Ground state of 8 particles with the Riesz repulsion 1/r² on a hemisphere

8 identical classical particles lie on the part z ≥ 0 of the sphere ρ² + z² = 1 (ρ is the distance from the z axis). Each of the 28 pairs adds v = 1/r², with r the straight-line distance. Enclose the lowest energy E₀ over all configurations.

Bounds, including the cost of any other n, are rounded outwards (lower ones down, upper ones up) after allowing for numerical error, which can move even a round value. Gaps come from the printed bounds.

The tangent in r² at r = 1.51 gives v ≥ 0.87715 − 0.19236r² (rounded outwards). All points lie in a ball of squared radius 1, so Σ_pairs r² ≤ 64, and E₀ ≥ 12.24. A regular 8-gon at ρ = 1 has the distances 0.765, 1.414, 1.848, 2. Unrounded, they give v = 1.70711, 0.500000, 0.292893, 0.250000, so E₀ ≤ 21.01.

The best of 600 numerical descents (point group C2v), with its particles grouped by place on the meridian, and with distances and energies from the unrounded positions:
particles | ρ | z | azimuths φ (°) | nearest r | Σv within
2 | 0.491 | 0.871 | 90 270 | 0.981 | 1.0388
6 | 1 | 0 | 0 59 121 180 239 301 | 0.982 | 8.7629
Pairs between rows add 6.8557. The total, verified and rounded up, gives E₀ ≤ 16.6574.

Let K(x, x′) = Σ_m K_m(s, s′) cos m(φ − φ′), s being the place on the meridian. If each K_m is a positive semidefinite form in a few functions of s, then Σ_ij K, with i = j included, is a sum of squares. Subtracting it and sharing the one-body terms among the pairs gives E₀ ≥ 28 min [v − 2K(x, x′) + W(x) + W(x′)] with W = −K(x, x)/7. With functions adapted to the trial configuration above, a semidefinite program picks K at sampled positions, and the minimum is then bounded rigorously on small cells that cover all positions. Its dual, the relaxed optimum, is a pair distribution that no configuration need have. The table gives its (uncertified) particle count and mean z in zones cut midway between the rows above. Gaps are relative to 8a|v′(a)| = 16.6, with a = 0.982 the median nearest distance.
functions for m = 0, 1, … | relaxed optimum | lower bound | gap | seconds
3 1 1 | 1.24 at 0.96, 6.76 at 0.01 | 14.47 | 13% | 6.1
3 2 1 1 | 1.84 at 0.86, 6.16 at ≈0 | 15.865 | 4.8% | 5.3
5 3 2 2 1 1 | 2.09 at 0.86, 5.91 at ≈0 | 16.6312 | 0.16% | 6.8
6 5 4 3 3 2 2 1 | 2.03 at 0.87, 5.97 at ≈0 | 16.6448 | 0.076% | 8.4
8 7 6 5 5 4 4 3 2 2 1 1 | 2.02 at 0.87, 5.98 at ≈0 | 16.6454 | 0.072% | 5.9

A harmonic costs nothing on a thin ring where its own sum vanishes. On the trial's largest row, the unrounded angles give Σ_ij cos m(φ − φ′) = 0, 0.02, 0, 0.08, 0, 35.65, 0, 0.34, 0, 0.43, 0 for m = 1 to 11. Of the best kernel's gap of 0.0120 (with shares from unrounded values), 47% is the trial's Σ_ij K, led by m = 2 (42%) and m = 4 (3%). Passing from sampled positions to whole cells loses 13%, and the rest is pairs above the minimum.

The number n of particles with z > cos(21π/64) ≈ 0.514 is 2 in the trial and 2.02 in the best kernel's relaxed optimum. Once n is fixed, pairs with two, one or no particles there can have separate minima. For n = 2 a new kernel gives 1 × 0.4421959 + 12 × 0.6116754 + 15 × 0.5910588 ≥ 16.6481. One more kernel is made for n = 0 to 1 together and one for n = 3 to 8 together (17 s in all), and each n takes the best bound from any kernel, the earlier ones included:
n | E, at least
0 | 18.2891
1 | 17.2263
2 | 16.6481
3 | 16.9718
4 | 17.4357
5 to 8 | 17.8025
Every ground state thus has n = 2, and any other n costs at least 0.31 more. In all, 16.6481 ≤ E₀ ≤ 16.6574, a gap of 0.056% against the tangent's 27%.